A characteristic polynomial for Rydberg atoms with blockade on a trigonal bipyramid

The bonds ⟨ij⟩ are 1–2, 1–3, 1–4, 1–5, 2–3, 2–4, 2–5, 3–4, 3–5. Each atom is 0 or 1 (excited, at energy δ), and bonded atoms are never both excited. Each allowed flip has amplitude −g. Enclose the lowest eigenvalue E₀ for
  (a) g = 3; δ = −1
  (b) g = 1; δ = −3
  (c) g = 1; δ = −1
  (d) g = 1; δ = 4

Bounds are rounded outwards (lower ones down, upper ones up). Percentages come from the rounded numbers as printed.

(a) No off-diagonal element is positive, so by Perron–Frobenius some ground state is nonnegative and has every symmetry. Up to the site permutations (1 2 3), (1 2) and (4 5), the amplitudes (with their weights) are ψ₁ on 00000 (1), ψ₂ on 10000 (3), ψ₃ on 00010 (2), ψ₄ on 00011 (1). The weight w counts the configurations that share an amplitude. H is symmetric for the squared norm Σ wψ², and ⟨H⟩ = Σ wψ(Hψ)/Σ wψ². On the amplitudes, H acts as
  (Hψ)₁ = −9ψ₂ − 6ψ₃
  (Hψ)₂ = −3ψ₁ − ψ₂
  (Hψ)₃ = −3ψ₁ − ψ₃ − 3ψ₄
  (Hψ)₄ = −6ψ₃ − 2ψ₄
The sums of the principal minors, size by size, are −1 − 1 − 2 = −4; −27 − 18 + 1 + 2 − 16 = −58; 45 + 54 + 36 + 16 = 151; 396. So q(x) = det(x − H) = x⁴ + 4x³ − 58x² − 151x + 396.

Expand about a whole number just below the spectrum: q(−9 + u) = u⁴ − 32u³ + 320u² − 1051u + 702. The roots u are real because H is Hermitian, and positive because the signs alternate. With cₖ the coefficient of uᵏ, Σ 1/u = −c₁/c₀ and Σ 1/u² = (c₁² − 2c₀c₂)/c₀², and each sum exceeds the term of the lowest root. Σ 1/u = 1051/702 gives E₀ ≥ −8.3321 (Newton's step), and Σ 1/u² = (1051² − 2·702·320)/702² gives E₀ ≥ −9 + 702/√655321 ≥ −8.1329. The quotient of the sums is a weighted mean of the roots, so E₀ ≤ −9 + 1051·702/655321 ≤ −7.8741. The trial state ψ = (7, 3, 5, 5) has Hψ = (−57, −24, −41, −40) and ⟨H⟩ = (−399 − 216 − 410 − 200)/(49 + 27 + 50 + 25) = −1225/151 ≤ −8.1125.

Hence −8.1329 ≤ E₀ ≤ −8.1125, a gap of 0.33% of the trial energy's depth below the best unsymmetrized configuration (at −2). Numerically (uncertified) E₀ ≈ −8.1133, so the lower bound has 96% of the slack.

(b) Now
  (Hψ)₁ = −3ψ₂ − 2ψ₃
  (Hψ)₂ = −ψ₁ − 3ψ₂
  (Hψ)₃ = −ψ₁ − 3ψ₃ − ψ₄
  (Hψ)₄ = −2ψ₃ − 6ψ₄
The minors add to −3 − 3 − 6 = −12; −3 − 2 + 9 + 18 + 16 = 38; 15 + 18 + 12 − 48 = −3; −84. So q(x) = x⁴ + 12x³ + 38x² + 3x − 84 = (x + 4)(x³ + 8x² + 6x − 21).

Now q(−7 + u) = u⁴ − 16u³ + 80u² − 137u + 42. Σ 1/u = 137/42 gives E₀ ≥ −6.6935, and Σ 1/u² = (137² − 2·42·80)/42² gives E₀ ≥ −7 + 42/√12049 ≥ −6.6174. Their quotient gives E₀ ≤ −7 + 137·42/12049 ≤ −6.5224. The trial state ψ = (1, 0, 3, 10) has Hψ = (−6, −1, −20, −66) and ⟨H⟩ = (−6 − 120 − 660)/(1 + 18 + 100) = −786/119 ≤ −6.6050.

Hence −6.6174 ≤ E₀ ≤ −6.6050, a gap of 2.0% of the trial energy's depth below the best unsymmetrized configuration (at −6). Numerically E₀ ≈ −6.6123, so the upper bound has 59% of the slack.

(c) Now
  (Hψ)₁ = −3ψ₂ − 2ψ₃
  (Hψ)₂ = −ψ₁ − ψ₂
  (Hψ)₃ = −ψ₁ − ψ₃ − ψ₄
  (Hψ)₄ = −2ψ₃ − 2ψ₄
The minors add to −1 − 1 − 2 = −4; −3 − 2 + 1 + 2 = −2; 5 + 6 + 4 = 15; −4. So q(x) = x⁴ + 4x³ − 2x² − 15x − 4.

Now q(−4 + u) = u⁴ − 12u³ + 46u² − 63u + 24. Σ 1/u = 21/8 gives E₀ ≥ −3.6191, and Σ 1/u² = (63² − 2·24·46)/24² gives E₀ ≥ −4 + 24/√1761 ≥ −3.4281. Their quotient gives E₀ ≤ −4 + 63·24/1761 ≤ −3.1413. The trial state ψ = (5, 2, 5, 7) has Hψ = (−16, −7, −17, −24) and ⟨H⟩ = (−80 − 42 − 170 − 168)/(25 + 12 + 50 + 49) = −115/34 ≤ −3.3823.

Hence −3.4281 ≤ E₀ ≤ −3.3823, a gap of 3.3% of the trial energy's depth below the best unsymmetrized configuration (at −2). Numerically E₀ ≈ −3.3847, so the lower bound has 95% of the slack.

(d) Now
  (Hψ)₁ = −3ψ₂ − 2ψ₃
  (Hψ)₂ = −ψ₁ + 4ψ₂
  (Hψ)₃ = −ψ₁ + 4ψ₃ − ψ₄
  (Hψ)₄ = −2ψ₃ + 8ψ₄
The minors add to 4 + 4 + 8 = 16; −3 − 2 + 16 + 32 + 30 = 73; −20 − 24 − 16 + 120 = 60; −154. So q(x) = x⁴ − 16x³ + 73x² − 60x − 154.

Now q(−2 + u) = u⁴ − 24u³ + 193u² − 576u + 402. Σ 1/u = 96/67 gives E₀ ≥ −1.3021, and Σ 1/u² = (576² − 2·402·193)/402² gives E₀ ≥ −2 + 402/√176604 ≥ −1.0435. Their quotient gives E₀ ≤ −2 + 576·402/176604 ≤ −0.6888. The trial state ψ = (5, 1, 1, 0) has Hψ = (−5, −1, −1, −2) and ⟨H⟩ = (−25 − 3 − 2)/(25 + 3 + 2) = −1.

Hence −1.0435 ≤ E₀ ≤ −1, a gap of 4.4% of the trial energy's depth below the best unsymmetrized configuration (at 0). Numerically E₀ ≈ −1.0154, so the lower bound has 65% of the slack.